OHe⁹⁺ at a bond length of 0.8, lowest δ state: a lower bound from the local energy, built term by term

An electron moves around two fixed nuclei on the z axis: A, of charge 8, at z = −0.4, and B, of charge 2, at z = 0.4. Its distances are a from A and b from B. E is the lowest level with angular momentum 2 about the z axis. In atomic units, without the constant Coulomb energy between A and B,
  H = −∇²/2 + V, with V = −8/a − 2/b.
A large variational calculation gives E ≈ −5.11213 (computed), and the continuum for this symmetry starts at 0. The task is to prove a lower bound without a basis set.

Use the prolate spheroidal coordinates λ = 5(a + b)/4 and μ = 5(a − b)/4, and let p = λ² − μ², so that λ ≥ 1, −1 ≤ μ ≤ 1 and V = 15μ/p − 25λ/p. The lowest state is unique and has no nodes beyond those that its symmetry forces, so it is χ times a function of λ and μ, where χ = (x + iy)². As ∇²χ = 0, ∇²(χf) = χΔf, where Δf = ∇²f + 2∇χ·∇f/χ. Then
  |∇λ|² = 25(λ² − 1)/(4p), |∇μ|² = 25(1 − μ²)/(4p), ∇λ·∇μ = 0, Δλ = 75λ/(2p), Δμ = −75μ/(2p).

The local energy of φ = χ exp(−S) is
  W = Hφ/φ = V + ΔS/2 − |∇S|²/2.
For any state ψ of this form, integration by parts gives ⟨ψ|H − W|ψ⟩ = ∫|∇ψ − ψ∇φ/φ|²/2 ≥ 0, so E ≥ inf W (Barta's inequality). Here S must be finite inside the region. It may have cusps, but no kink across a surface, which would add a delta function to W. W is concave in the coefficients of S, so optimizing them is a convex problem with one constraint for each configuration, and only a few constraints are active. Adding a multiple of f to S changes W at the rate Δf/2 − ∇S·∇f. It can raise the best bound by at most its coefficient times the sum of these rates, weighted by the active constraints' Lagrange multipliers. Limits are for ε → 0⁺. Where W diverges, the constraint is that its leading coefficient is not negative, and the rates are those of that coefficient. The rates use the printed coefficients. Multipliers and optimized values are only computed. The multipliers add up to 1, apart from those where W diverges, and negligible ones are left out. “Proved” means that W ≥ the bound, with its denominators cleared, was verified rigorously for all configurations by Bernstein subdivision. Proved bounds are rounded down, and the gaps and their percentages come from the bounds and E as printed.

Start with S = αλ + βμ, for which
  W = −25α²(λ² − 1)/(8p) − 25β²(1 − μ²)/(8p) + 25(3α − 4)λ/(4p) + 15(4 − 5β)μ/(4p).
With β = 0.8 and α = 1.334, E ≥ −5.57 is proved, which leaves a gap of 0.46 to the computed E.
At the optimum, the active constraints are:
  (1) λ = 6, μ = 1 (on the axis, 2.0 from B): W = −25α²/8 + 45α/14 − 15β/28 − 27/7, multiplier 1
  (2) λ = 1, μ = ε − 1 (at A): εW → 75α/8 + 75β/8 − 20, multiplier 0.3
  (3) λ = 1 + ε, μ = 1 (at B): εW → 75α/8 − 75β/8 − 5, multiplier 0.24
Constraint (1) lies on μ = 1, where
  W = −25α²/8 + 15(4 − 5β)/(4(λ² − 1)) + 25(3α − 4)λ/(4(λ² − 1)).

Each new term comes from a scan of simple ones, with constants sized from the variational wave function. Every candidate in turn is added, with all the coefficients roughly optimized, and one is picked by how much of the gap it closes, with a penalty for a long Δf. The other candidates shown are sampled afterwards, favouring those that gain, but leaving out any that beat it or nearly tie. Pairs of the candidates shown are tried too, though some may be skipped. A pair is kept only if it looks clearly better than those tried that include the term picked and have no tiny coefficient. The search also tries dropping a term that it added earlier, or changing any constant in it. These tries are reported only when they are adopted.

Round 1. About 50 candidates are tried for a term γf, including these:
  f = ln(0.5 + μ²), Δf = (50(1 − 7μ²)/(0.5 + μ²) + 100(μ⁴ − μ²)/(0.5 + μ²)²)/(4p).
  f = λ/(1 + λ), Δf = 25(1 + 2λ)/(2(1 + λ)²(λ² − μ²)).
  f = ln(0.2 + μ²), Δf = (50(1 − 7μ²)/(0.2 + μ²) + 100(μ⁴ − μ²)/(0.2 + μ²)²)/(4p).
  f = ln(4 − μ), Δf = (150μ/(4 − μ) − 25(1 − μ²)/(4 − μ)²)/(4p).
With all the coefficients optimized again:
  f | rates at (1), (2), (3) | weighted sum | best γ | bound
  ln(0.5 + μ²) | −0.71, −13, −13 | −7.7 | −0.084 | −5.22
  λ/(1 + λ) | −0.12, 2.3, 2.3 | 1.1 | no gain (meaning under about 1% of what is left to gain)
  ln(0.2 + μ²) | −0.89, −16, −16 | −9.5 | −0.052 | −5.29
  ln(4 − μ) | 0.18, −1.9, 3.1 | 0.35 | 2.2 | −5.14
Keep ln(4 − μ), so that S = αλ + βμ + γ ln(4 − μ).
With γ = 2.2, β = 1.3774 and α = 1.25, E ≥ −5.147 is proved, which leaves a gap of 0.035.
At the optimum, the active constraints are:
  (1) λ = 2.77, μ = −0.06 (1.1 from A): multiplier 0.84
  (2) λ = 2.8, μ = −1 (on the axis, 0.72 from A): multiplier 0.16
Constraint (2) lies on μ = −1, where
  W = −25α²/8 + 15(5β − γ − 4)/(4(λ² − 1)) + 25(3α − 4)λ/(4(λ² − 1)).

Round 2. About 50 candidates are tried for a term δf, including these:
  f = ln(4 − μ²), Δf = (50(7μ² − 1)/(4 − μ²) + 100(μ⁴ − μ²)/(4 − μ²)²)/(4p).
  f = ln(1.5 − μ), Δf = (150μ/(1.5 − μ) − 25(1 − μ²)/(1.5 − μ)²)/(4p).
  f = ln(3 + λ + μ), Δf = (150(λ − μ)/(3 + λ + μ) + 25(μ² − λ²)/(3 + λ + μ)²)/(4p).
  f = μ⁶, Δf = 75(5μ⁴ − 11μ⁶)/(2p).
  f = ln(0.5 + μ²).
  f = λ/(3 + λ), Δf = (150λ/(3 + λ) + 50(1 − 4λ²)/(3 + λ)² + 50(λ³ − λ)/(3 + λ)³)/(4p).
  f = ln(30 + λ² − μ²), Δf = (100(λ² − μ² − λ⁴ + μ⁴)/(30 + λ² − μ²)² − 50(2 − 7λ² − 7μ²)/(30 + λ² − μ²))/(4p).
With all the coefficients optimized again:
  f | rates at (1), (2) | weighted sum | best δ | bound
  ln(4 − μ²) | −0.22, 1.8 | 0.10 | no gain
  ln(1.5 − μ) | 0.174, −1.10 | −0.030 | −0.021 | −5.145
  ln(3 + λ + μ) | −0.19, 0.41 | −0.094 | −0.18 | −5.134
  μ⁶ | 0.00016, −16 | −2.6 | no gain
  ln(0.5 + μ²) | 1.7, −3.7 | 0.84 | no gain
  λ/(3 + λ) | −0.087, −0.11 | −0.091 | −0.35 | −5.115
  ln(30 + λ² − μ²) | 0.059, 0.23 | 0.086 | 0.33 | −5.119
Keep λ/(3 + λ), so that S = αλ + βμ + γ ln(4 − μ) + δλ/(3 + λ).
With δ = −0.355, γ = 2.2, β = 1.3761 and α = 1.2731, E ≥ −5.1149 is proved, which leaves a gap of 0.0028.
At the optimum, the active constraints are:
  (1) λ = 2.37, μ = −0.06 (0.92 from A): multiplier 0.62
  (2) λ = 6.2, μ = −0.1 (2.4 from A): multiplier 0.26
  (3) λ = 2.4, μ = −1 (on the axis, 0.56 from A): multiplier 0.12

Round 3. About 40 candidates are tried for a term ηf, including these:
  f = ln(1.5 − μ).
  f = μ²/(0.5 + μ²), Δf = 25(1 − 13μ² − 6μ⁴)/((1 + 2μ²)³(λ² − μ²)).
  f = ln(4 − μ²).
  f = 1/λ, Δf = −25(1/λ³ + 2/λ)/(2p).
  f = λ/(1 + λ).
With all the coefficients optimized again:
  f | rates at (1), (2), (3) | weighted sum | best η | bound
  ln(1.5 − μ) | 0.24, 0.023, −1.6 | −0.037 | −0.021 | −5.11413
  μ²/(0.5 + μ²) | 2.3, 0.32, −1.8 | 1.3 | 0.00032 | −5.11449
  ln(4 − μ²) | −0.30, −0.045, 2.6 | 0.11 | 0.0096 | −5.11445
  1/λ | 0.11, 0.15, 0.15 | 0.13 | 0.013 | −5.11332
  λ/(1 + λ) | 0.0032, −0.11, −0.0098 | −0.028 | −0.095 | −5.11322
Keep λ/(1 + λ), so that S = αλ + βμ + γ ln(4 − μ) + δλ/(3 + λ) + ηλ/(1 + λ).
With η = −0.1, δ = −0.25, γ = 2.2, β = 1.37605 and α = 1.27015, E ≥ −5.11325 is proved, which leaves a gap of 0.0011.
At the optimum, the active constraints are:
  (1) λ = 3.61, μ = −0.06 (1.4 from A): multiplier 0.6991
  (2) λ = 1.9, μ = −0.06 (0.74 from A): multiplier 0.23
  (3) λ = 1.9, μ = −1 (on the axis, 0.36 from A): multiplier 0.07
  (4) λ = 3.6, μ = −1 (on the axis, 1.0 from A): multiplier 0.0009

Round 4. About 35 candidates are tried for a term ζf, including these:
  f = 1/(2 − μ), Δf = (50(1 − μ²)/(2 − μ)³ − 150μ/(2 − μ)²)/(4p).
  f = ln(1.5 − μ).
  f = ln(3 + λ² − μ²), Δf = (100(λ² − μ² − λ⁴ + μ⁴)/(3 + λ² − μ²)² − 50(2 − 7λ² − 7μ²)/(3 + λ² − μ²))/(4p).
  f = ln(2 + μ), Δf = (25(μ² − 1)/(2 + μ)² − 150μ/(2 + μ))/(4p).
  f = 1/(3 + μ), Δf = (150μ/(3 + μ)² + 50(1 − μ²)/(3 + μ)³)/(4p).
With all the coefficients optimized again:
  f | rates at (1), (2), (3), (4) | weighted sum | best ζ | bound
  1/(2 − μ) | −0.019, −0.068, 0.80, 0.17 | 0.027 | 0.036 | −5.11252
  ln(1.5 − μ) | 0.10, 0.37, −2.9, −0.63 | −0.049 | −0.021 | −5.11259
  ln(3 + λ² − μ²) | −1.16, 2.14, 6.29, −1.13 | 0.12 | no gain
  ln(2 + μ) | −0.22, −0.81, 7.2, 1.6 | 0.17 | 0.010 | −5.11286
  1/(3 + μ) | 0.055, 0.20, −1.8, −0.39 | −0.042 | −0.037 | −5.11284
Keep 1/(2 − μ), so that S = αλ + βμ + γ ln(4 − μ) + δλ/(3 + λ) + ηλ/(1 + λ) + ζ/(2 − μ).
With ζ = 0.0356, η = −0.096, δ = −0.256, γ = 2.284, β = 1.38942 and α = 1.27028, E ≥ −5.11255 is proved, which leaves a gap of 0.00042.

In all, S = 1.27028λ + 1.38942μ + 2.284 ln(4 − μ) − 0.256λ/(3 + λ) − 0.096λ/(1 + λ) + 0.0356/(2 − μ)
gives E ≥ −5.11255. The gap is 0.092% of the first one, and 0.0082% of the binding energy. Optimized, all the terms give −5.11252, and leaving out one that was added earlier would give:
  without ln(4 − μ): −5.135
  without λ/(3 + λ): −5.1193
  without λ/(1 + λ): −5.11406